Proving the ground-state spin of a dimer of corner-sharing t₂g ions with four electrons as the hopping varies

The cluster has six orbitals and four electrons, with model parameters in eV:
- ions A and B: orbitals xz, yz and xy at ε = 0; U = 1.5, J = 0.3
Each atom has Σ εᵢnᵢ + U Σ nᵢ↑nᵢ↓, plus Kanamori's (U − 5J/2)nᵢnⱼ − 2J Sᵢ·Sⱼ + J(c†ᵢ↑c†ᵢ↓cⱼ↓cⱼ↑ + h.c.) for each pair of its orbitals. The hopping −t Σσ (c†ᵢσ cⱼσ + h.c.) has t = 0.4 for A(xz)–B(xz) and A(yz)–B(yz).

Let H(λ) be this Hamiltonian with every hopping multiplied by λ. E(S) is the finite model's lowest energy with four electrons and total spin S. Which spin is lowest at each point of 0.6 ≤ λ ≤ 1.6?

Lower bounds are rounded down, intervals where the spin is proved are rounded inwards, and those that contain a crossing outwards. Percentages come from the printed intervals.

Values on a grid prove nothing in between, but each E is a minimum of functions linear in λ, and so is concave. It therefore lies above the chord through any two lower bounds, between their points, and below the straight line ⟨H(λ)⟩ of any one trial state, whose slope is that state's hopping energy per unit λ. The lower bounds below come from verified Cholesky factorizations (the numbers of multiplets are 105 for S = 0 and 15 for S = 2; 0.1 s in all), and the lines from the lowest state at each point, rounded upwards.

λ | E(0) ≥ | line above E(0) | E(2) ≥ | line above E(2) | other spins ≥
0.6 | 0.9960 | 1.4092 − 0.6885λ | 0.9339 | 1.3411 − 0.6783λ | 1.0492
0.97 | 0.6709 | 1.6841 − 1.0443λ | 0.6680 | 1.3919 − 0.7461λ | 0.8115
1 | 0.6393 | 1.7059 − 1.0665λ | 0.6455 | 1.3947 − 0.749λ | 0.7868
1.6 | −0.0966 | 2.0496 − 1.3412λ | 0.1853 | 1.4316 − 0.7788λ | 0.2178

The lines above E(0) from λ = 1 and 1.6 meet at λ ≈ 1.2512, at a height of 0.3715. The nearest rival chord, under E(2), is at 0.4528 there and clears both ends too, so S = 0 on that whole interval. Between λ = 0.97 and 1, the chord under E(0) minus the line 1.3919 − 0.7461λ above E(2) goes from 0.002717 to −0.0065, which gives S = 2 from 0.97 up to 0.978. Between λ = 1 and 0.97, the chord under E(2) minus the line 1.7059 − 1.0665λ above E(0) goes from 0.0061 to −0.003395, which gives S = 0 from 1 down to 0.981. The points were chosen one at a time, each near the middle of a long stretch that was still open. Using every interval's chords and the lines from its two ends, they decide this much:

point added | proved | share of the range left open
0.6 and 1.6 | S = 2 on (0.6, 0.74); S = 0 on (1.13, 1.6) | 39%
1 | S = 2 on (0.6, 0.955); S = 0 on (0.983, 1.6) | 2.8%
0.97 | S = 2 on (0.6, 0.9789); S = 0 on (0.9807, 1.6) | 0.18%

The quintet and the singlet cross somewhere in 0.9789 ≤ λ ≤ 0.9807. At λ = 0.97 their lines' slopes are −0.7461 and −1.0443, so raising λ favours the singlet.